Lehmann's bounds on four ¹Σ⁺ levels of BH₃⁶⁺ (line with spacings R, 3R/2 and R, R = 1.25 bohr)

Two electrons move in the continuum around fixed nuclei: B, H(1), H(2) and H(3) lie on a line in that order, with spacings R, 3R/2 and R, where R = 1.25. In atomic units Ĥ = h₁ + h₂ + 1/r₁₂, with h = −∇²/2 − 5/r_B − 1/r_H(1) − 1/r_H(2) − 1/r_H(3). Energies omit the nuclear repulsion, 1/1.25 + 5/1.25 + 1/1.875 + 1/3.125 + 5/3.125 + 5/4.375 ≈ 8.396. The point group is C∞v, of whose rotations about the z axis only multiples of 45° are used to sort the states. In the sector ¹Σ⁺ (totally symmetric), the levels are E₀ ≤ E₁ ≤ …, with each multiplet counted once. Enclose the lowest few together.

Energy bounds are rounded outwards (lower ones and ρ down, upper ones up), and certified gaps are rounded up. Heights above E₀ and their percentages come from the printed bounds.

The states of h below −1.36 are counted by the eigenvalues above 1 of its Birman–Schwinger kernel. Expanding that in 2024 Sturmians, with a bound on the rest, shows that eigenvalue number 34 is at most 0.994, so there are only 33: 11×σ + 7×π + 3×δ + φ. Gaussian orbitals |i⟩ approximate those, and 7×σ + 3×π + δ more allow for correlation. Bounds on their residuals prove h ≥ Σ eᵢ|i⟩⟨i| − 1.36(1 − P), where P projects on all 48. These are the main ones used below, with their radius about the centre of charge, their mean inverse distance from each kind of centre (which shows where they sit) and their e:

orbital | √⟨r²⟩ | ⟨1/r_B⟩ | ⟨1/r_H(1)⟩ | ⟨1/r_H(2)⟩ | ⟨1/r_H(3)⟩ | e
1σ | 1.14 | 5.03 | 0.80 | 0.32 | 0.23 | −13.922
2σ | 0.925 | 1.19 | 1.51 | 0.44 | 0.28 | −5.116
3σ | 1.91 | 1.30 | 0.54 | 0.27 | 0.20 | −4.135
4σ | 1.9 | 0.53 | 0.73 | 1.07 | 0.59 | −3.395
5σ | 2.3 | 0.61 | 0.83 | 0.74 | 0.70 | −2.813
6σ | 2.3 | 0.57 | 0.63 | 0.43 | 0.40 | −2.520
7σ | 3.2 | 0.61 | 0.36 | 0.22 | 0.17 | −2.104

Without repulsion a configuration has its bare energy, the sum of its e. A state with an electron outside P is only known to lie above −13.922 − 1.36 = −15.282, a ceiling on every bound from these orbitals. Bazley's projection restores part of the repulsion: by Cauchy–Schwarz, 1/r₁₂ is at least the operator that is (Q r₁₂ Q)⁻¹ on a set Q of configurations and 0 elsewhere, so that replacement lowers every level.

Alone in Q, a configuration is lifted by 1/⟨r₁₂⟩, which is less than its true ⟨1/r₁₂⟩, while the others stay at their bare energies. The lowest few are:

sector | configuration | bare | ⟨r₁₂⟩ | bare + 1/⟨r₁₂⟩ | ⟨1/r₁₂⟩
¹Σ⁺ | (1σ)² | −13.922 − 13.922 = −27.844 | 0.4355 | −25.55 | 3.14
¹Σ⁺ | 1σ 2σ | −13.922 − 5.116 = −19.038 | 1.135 | −18.16 | 1.18
¹Σ⁺ | 1σ 3σ | −13.922 − 4.135 = −18.057 | 1.115 | −17.16 | 1.25
¹Σ⁺ | 1σ 4σ | −13.922 − 3.395 = −17.317 | 2.628 | −16.94 | 0.531
¹Σ⁺ | 1σ 5σ | −13.922 − 2.813 = −16.735 | 2.592 | −16.35 | 0.611
¹Σ⁺ | 1σ 6σ | −13.922 − 2.520 = −16.442 | 2.403 | −16.03 | 0.556
¹Σ⁺ | 1σ 7σ | −13.922 − 2.104 = −16.026 | 2.387 | −15.61 | 0.593

That projection supplies a ρ ≤ Eₙ. Take the lowest n Ritz functions ψ of K correlated Gaussians, with upper bounds λ and residuals r = (Ĥ − λ)ψ. If their matrix of (Ĥ − x)(Ĥ − ρ) has k negative eigenvalues, then at least k levels lie between x and ρ, so Eₙ₋ₖ > x. That is Lehmann's bound. Even with half its kinetic energy, h is certified to stay above −30. So with T the electrons' kinetic energy and any s > 0, Ĥ + c ≥ (T + s)/2 for c = 60 + s/2. Dividing the product by Ĥ + c gives a weighted bound, in which (ρ + c)μ takes the place of ‖r‖² when x is near λ, for a certified μ ≥ 2⟨r|(T + s)⁻¹|r⟩. For comparison, "one by one" estimates the gap from applying that to single functions from the top down, each taking as its ρ the better of the result for the level above and Bazley's bound on it.

¹Σ⁺ has 18·19/2 (σ⊗σ) + 10·11/2 (π⊗π) + 4·5/2 (δ⊗δ) + 1·2/2 (φ⊗φ) = 237 configurations. With Q made from the lowest orbitals:

orbitals | size of Q | E₀ ≥ | E₁ ≥ | E₂ ≥ | E₃ ≥ | E₄ ≥
1 | 1 | −25.548 | −19.038 | −18.057 | −17.317 | −16.735
2 | 3 | −25.522 | −18.140 | −18.057 | −17.317 | −16.735
4 | 4 | −25.516 | −18.138 | −18.057 | −17.317 | −16.735
5 | 7 | −25.476 | −18.136 | −17.317 | −17.123 | −16.735
7 | 16 | −25.468 | −18.105 | −17.121 | −16.896 | −16.442
12 | 25 | −25.461 | −18.092 | −17.117 | −16.894 | −16.243
18 | 47 | −25.448 | −18.087 | −17.084 | −16.893 | −16.218
33 | 101 | −25.440 | −18.076 | −17.081 | −16.889 | −16.205
40 | 152 | −25.374 | −18.047 | −17.034 | −16.881 | −16.182
48 | 237 | −25.059 | −17.993 | −16.955 | −16.870 | −16.152

Its E₃ ≥ −16.870 is below every λ₂ found, so n = 3 would fail. Take n = 4, ρ = −16.152, s = 20 and c = 70. In brackets is each Ritz value's gap to its weighted lower bound, with both rounded outwards:

K | λ₀ | λ₁ | λ₂ | λ₃ | seconds
8 | −24.261 (37.992) | −17.344 (41.651) | −16.373 (23.422) | −16.284 (13.503) | 0.2
16 | −24.690 (10.408) | −17.751 (14.522) | −16.716 (8.680) | −16.587 (5.312) | 0.4
32 | −24.725 (0.159) | −17.850 (3.804) | −16.831 (2.789) | −16.734 (2.251) | 1.0
64 | −24.733 (0.025) | −17.880 (0.269) | −16.846 (0.868) | −16.781 (0.431) | 2.6
128 | −24.7349 (0.0027) | −17.883 (0.029) | −16.848 (0.076) | −16.787 (0.105) | 7.0
256 | −24.73511 (0.00042) | −17.8843 (0.0033) | −16.8487 (0.0074) | −16.788 (0.016) | 24

At K = 256, the certified gaps compare with the estimates from the matrix's diagonal alone:

level | ‖r‖²/(ρ − λ) | unweighted gap | μ(ρ + c)/(ρ − λ) | weighted gap | one by one
E₀ | 5.39/8.58311 ≈ 0.63 | 1.3 | 6.61×10⁻⁵·53.848/8.58311 ≈ 0.00041 | 0.00042 | 0.00050
E₁ | 6.04/1.7323 ≈ 3.5 | 7.7 | 0.000104·53.848/1.7323 ≈ 0.0032 | 0.0033 | 0.0059
E₂ | 5.80/0.6967 ≈ 8.3 | 8.1 | 9.44×10⁻⁵·53.848/0.6967 ≈ 0.0073 | 0.0074 | 0.11
E₃ | 5.76/0.636 ≈ 9.1 | 4.6 | 0.000178·53.848/0.636 ≈ 0.015 | 0.016 | 0.015

Unweighted, λ − ‖r‖²/(ρ − λ) is lower for the top function (about −25.89) than for the first (−25.37), and counting down from ρ gives the lowest bound to E₀.

level | leading configurations (uncertified) | best enclosure | height above E₀
E₀ | (1σ)² 98% | [−24.73553, −24.73511] | —
E₁ | 1σ 2σ 94% | [−17.8876, −17.8843] | [6.84751, 6.85123] (±0.027%)
E₂ | 1σ 3σ 94% | [−16.8561, −16.8487] | [7.87901, 7.88683] (±0.050%)
E₃ | 1σ 4σ 86%, 1σ 5σ 10% | [−16.804, −16.788] | [7.93111, 7.94753] (±0.10%)